Ground-state bootstrap of a Fermi–Pasta–Ulam–Tsingou chain with fixed ends

On the whole of ℝ⁴, with ħ = 1, H = ½(p_x² + p_y² + p_z² + p_w²) + V and
  V = −0.5[x² + (y − x)² + (z − y)² + (w − z)² + w²] + 0.25[x³ + (y − x)³ + (z − y)³ + (w − z)³ − w³] + [x⁴ + (y − x)⁴ + (z − y)⁴ + (w − z)⁴ + w⁴].
Bound the ground energy E₀ on both sides.

Bounds, including derived ones, are rounded outwards (lower ones down, upper ones up). Widths and growth factors come from the printed numbers.

Expanded, V = 2x⁴ − 4x³y + 6x²y² − 4xy³ + 2y⁴ − 4y³z + 6y²z² − 4yz³ + 2z⁴ − 4z³w + 6z²w² − 4zw³ + 2w⁴ + 0.75x²y − 0.75xy² + 0.75y²z − 0.75yz² + 0.75z²w − 0.75zw² − x² + xy − y² + yz − z² + zw − w². The ground state is invariant under (x, y, z, w) → (−w, −z, −y, −x). The partial derivatives of V are
  V_x = 8x³ − 12x²y + 12xy² − 4y³ + 1.5xy − 0.75y² − 2x + y
  V_y = −4x³ + 12x²y − 12xy² + 8y³ − 12y²z + 12yz² − 4z³ + 0.75x² − 1.5xy + 1.5yz − 0.75z² + x − 2y + z
  V_z = −4y³ + 12y²z − 12yz² + 8z³ − 12z²w + 12zw² − 4w³ + 0.75y² − 1.5yz + 1.5zw − 0.75w² + y − 2z + w
  V_w = −4z³ + 12z²w − 12zw² + 8w³ + 0.75z² − 1.5zw + z − 2w
Stationarity, ⟨[H, O]⟩ = 0, gives
  O = xp_x: ⟨p_x²⟩ = 8⟨x⁴⟩ − 12⟨x³y⟩ + 12⟨x²y²⟩ − 4⟨xy³⟩ + 1.5⟨x²y⟩ − 0.75⟨xy²⟩ − 2⟨x²⟩ + ⟨xy⟩
  O = yp_y: ⟨p_y²⟩ = −4⟨x³y⟩ + 12⟨x²y²⟩ − 12⟨xy³⟩ + 8⟨y⁴⟩ − 12⟨y³z⟩ + 12⟨y²z²⟩ − 4⟨yz³⟩ + 0.75⟨x²y⟩ − 1.5⟨xy²⟩ + 1.5⟨y²z⟩ − 0.75⟨yz²⟩ + ⟨xy⟩ − 2⟨y²⟩ + ⟨yz⟩
  O = p_x: 8⟨x³⟩ − 12⟨x²y⟩ + 12⟨xy²⟩ − 4⟨y³⟩ + 1.5⟨xy⟩ − 0.75⟨y²⟩ − 2⟨x⟩ + ⟨y⟩ = 0
  O = p_y: −4⟨x³⟩ + 12⟨x²y⟩ − 12⟨xy²⟩ + 8⟨y³⟩ − 12⟨y²z⟩ + 12⟨yz²⟩ − 4⟨z³⟩ + 0.75⟨x²⟩ − 1.5⟨xy⟩ + 1.5⟨yz⟩ − 0.75⟨z²⟩ + ⟨x⟩ − 2⟨y⟩ + ⟨z⟩ = 0
  O = xp_y − yp_x: −4⟨x⁴⟩ + 4⟨x³y⟩ − 4⟨xy³⟩ − 12⟨xy²z⟩ + 12⟨xyz²⟩ − 4⟨xz³⟩ + 4⟨y⁴⟩ + 0.75⟨x³⟩ − 1.5⟨x²y⟩ − 1.5⟨xy²⟩ + 1.5⟨xyz⟩ − 0.75⟨xz²⟩ + 0.75⟨y³⟩ + ⟨x²⟩ + ⟨xz⟩ − ⟨y²⟩ = 0
  O = xp_z − zp_x: −8⟨x³z⟩ + 12⟨x²yz⟩ − 4⟨xy³⟩ − 12⟨xyz²⟩ + 8⟨xz³⟩ − 12⟨xz²w⟩ + 12⟨xzw²⟩ − 4⟨xw³⟩ + 4⟨y³z⟩ + 0.75⟨xy²⟩ − 3⟨xyz⟩ + 1.5⟨xzw⟩ − 0.75⟨xw²⟩ + 0.75⟨y²z⟩ + ⟨xy⟩ + ⟨xw⟩ − ⟨yz⟩ = 0
So E₀ = ⟨ε⟩, with ε = 6x⁴ − 12x³y + 18x²y² − 12xy³ + 6y⁴ − 12y³z + 18y²z² − 12yz³ + 6z⁴ − 12z³w + 18z²w² − 12zw³ + 6w⁴ + 1.875x²y − 1.875xy² + 1.875y²z − 1.875yz² + 1.875z²w − 1.875zw² − 2x² + 2xy − 2y² + 2yz − 2z² + 2zw − 2w².

Every state has ⟨O†O⟩ ≥ 0, and the ground state also has ⟨O†[H, O]⟩ ≥ 0, as O cannot lower its energy. For O = ∂_x + W, with a polynomial W, these are ⟨P⟩ ≥ 0 and ⟨N⟩ ≥ 0, where
  P = xV_x + W² − W_x, N = ½V_xx − 2WV_x + 0.5|∇W|², and likewise in the other variables.

From above:
  O = ∂_x + 4x − 0.2y − 0.1z − 0.1w: N₁ = −64x⁴ + 99.2x³y + 1.6x³z + 1.6x³w − 100.8x²y² − 2.4x²yz − 2.4x²yw + 36.8xy³ + 2.4xy²z + 2.4xy²w − 1.6y⁴ − 0.8y³z − 0.8y³w − 12x²y + 6.6xy² + 0.3xyz + 0.3xyw − 0.3y³ − 0.15y²z − 0.15y²w + 28x² − 20.8xy − 0.4xz − 0.4xw + 6.4y² + 0.2yz + 0.2yw + 0.75y + 7.03
  O = ∂_y − 0.2x + 4.2y − 0.1w: N₂ = −1.6x⁴ + 38.4x³y − 0.8x³w − 105.6x²y² + 2.4x²yw + 104xy³ − 4.8xy²z − 2.4xy²w + 4.8xyz² − 1.6xz³ − 67.2y⁴ + 100.8y³z + 1.6y³w − 100.8y²z² − 2.4y²zw + 33.6yz³ + 2.4yz²w − 0.8z³w + 0.3x³ − 6.9x²y + 0.15x²w + 12.6xy² + 0.6xyz − 0.3xyw − 0.3xz² − 12.6y²z + 6.3yz² + 0.3yzw − 0.15z²w + 6.4x² − 21.2xy + 0.4xz + 0.2xw + 28.8y² − 20.4yz − 0.4yw + 6z² + 0.2zw − 0.75x + 0.75z + 7.845
  O = ∂_z − 0.1x + 4.2z − 0.2w: N₃ = −0.8xy³ + 2.4xy²z − 2.4xyz² + 1.6xz³ − 2.4xz²w + 2.4xzw² − 0.8xw³ + 33.6y³z − 1.6y³w − 100.8y²z² + 4.8y²zw + 100.8yz³ − 4.8yz²w − 67.2z⁴ + 104z³w − 105.6z²w² + 38.4zw³ − 1.6w⁴ + 0.15xy² − 0.3xyz + 0.3xzw − 0.15xw² − 6.3y²z + 0.3y²w + 12.6yz² − 0.6yzw − 12.6z²w + 6.9zw² − 0.3w³ + 0.2xy − 0.4xz + 0.2xw + 6y² − 20.4yz + 0.4yw + 28.8z² − 21.2zw + 6.4w² − 0.75y + 0.75w + 7.845
  O = ∂_w − 0.1x − 0.1y − 0.2z + 4w: N₄ = −0.8xz³ + 2.4xz²w − 2.4xzw² + 1.6xw³ − 0.8yz³ + 2.4yz²w − 2.4yzw² + 1.6yw³ − 1.6z⁴ + 36.8z³w − 100.8z²w² + 99.2zw³ − 64w⁴ + 0.15xz² − 0.3xzw + 0.15yz² − 0.3yzw + 0.3z³ − 6.6z²w + 12zw² + 0.2xz − 0.4xw + 0.2yz − 0.4yw + 6.4z² − 20.8zw + 28w² − 0.75z + 7.03
  −ε − 0.12N₁ − 0.11N₂ − 0.11N₃ − 0.12N₄ − 0.01V_x + 0.01V_w = 1.856x⁴ − 4.128x³y − 0.192x³z − 0.104x³w + 5.712x²y² + 0.288x²yz + 0.024x²yw − 3.768xy³ − 0.024xy²z − 0.024xy²w − 0.264xyz² + 0.096xz³ − 0.024xz²w + 0.024xzw² − 0.104xw³ + 1.584y⁴ − 2.688y³z + 0.096y³w + 4.176y²z² − 0.264y²zw − 2.688yz³ − 0.024yz²w + 0.288yzw² − 0.192yw³ + 1.584z⁴ − 3.768z³w + 5.712z²w² − 4.128zw³ + 1.856w⁴ − 0.113x³ + 0.444x²y − 0.0165x²w − 0.4395xy² − 0.069xyz − 0.003xyw + 0.015xz² + 0.003xzw + 0.0165xw² + 0.076y³ + 0.222y²z − 0.015y²w − 0.222yz² + 0.069yzw − 0.076z³ + 0.4395z²w − 0.444zw² + 0.113w³ − 2.064x² + 2.791xy + 0.024xz + 0.052xw − 2.5885y² + 2.44yz + 0.024yw − 2.5885z² + 2.791zw − 2.064w² + 0.1025x − 0.0175y + 0.0175z − 0.1025w − 3.4131
This is −5.5 plus a sum of squares, whose exact Gram matrix has size 15.
Hence E₀ ≤ 5.5.

Give weight 1 to x, y, z and w and weight 2 to each momentum. Both conditions, for all O up to a total weight, and stationarity, for products of two such O, form a semidefinite program in the moments. Its least and greatest ⟨H⟩ bound E₀, and its duals are checked exactly. The width between the bounds is relative to the zero-point energy, E₀ − min V ≈ 3.20.

constraints | free moments | lower | upper | width | seconds
⟨V⟩ with position moments only | 37 | −0.3324 | none | — | 0.03
weight 2, without ⟨O†[H, O]⟩ ≥ 0 | 33 | 1.45 | none | — | 0.05
weight 2 (19 operators) | 53 | 1.45 | 4.74 | 1.0 | 0.1
weight 3 (55 operators) | 205 | 2.858 | 3.07 | 0.066 | 4

Trial states give E₀ ≤ 3.31 (Hartree product) and E₀ ≤ 2.877 (15 oscillator states a variable). The bootstrap's upper bound passes the first at weight 3.

With constraints left out at weight 3, each bound's distance from the opposite end of the best interval, [2.858, 2.877], grows by the factor in brackets:

restriction | lower | upper
no O above weight 2 mixes three variables | 2.855 (×1.2) | 3.07 (×1.0)
⟨O†[H, O]⟩ ≥ 0 only to weight 2, stationarity kept | 1.45 (×75) | 4.74 (×8.9)
⟨O†O⟩ only to weight 2 | 1.45 (×75) | 4.74 (×8.9)
no O of weight 3 acts on x or w | 1.95 (×49) | 4.26 (×6.6)
no O of weight 3 acts on y or z | 1.96 (×48) | 4.32 (×6.9)

The same constraints bound other means. The further columns are uncertified.

mean of | certified at weight 3 | a loose optimum at weight 2, without ⟨O†[H, O]⟩ ≥ 0 | Hartree product state
x | [−0.015, 0.044] | 0.011 | 0.035
y | [−0.013, 0.023] | 0.0033 | 0.0091
x² | [0.265, 0.299] | 0.44 | 0.22
y² | [0.286, 0.337] | 0.51 | 0.19
xy | [0.094, 0.130] | 0.19 | 0.00032
yw | [0.043, 0.081] | 0.12 | −0.00032
x⁴ | [0.207, 0.235] | 0.20 | 0.14
p_x² | [1.065, 1.145] | 0.69 | 1.14

O = 0.72x + y + z + 0.72w − 0.03x² − 0.01xy + 0.01zw + 0.03w² has zero mean, ⟨O[H, O]⟩ ≤ 1.5212 and ⟨O²⟩ ≥ 1.544, so E₁ − E₀ ≤ 0.986 (diagonalization gives 0.903). The variance of y is at least 0.285, so the dipole sum rule makes its polarizability at least 4 × 0.285² ≥ 0.324. The harmonic approximation min V + ½Σω, with min V ≈ −0.324 and ω ≈ 0.91, 1.68, 2.21, 2.46, gives 3.306, which is provably too high.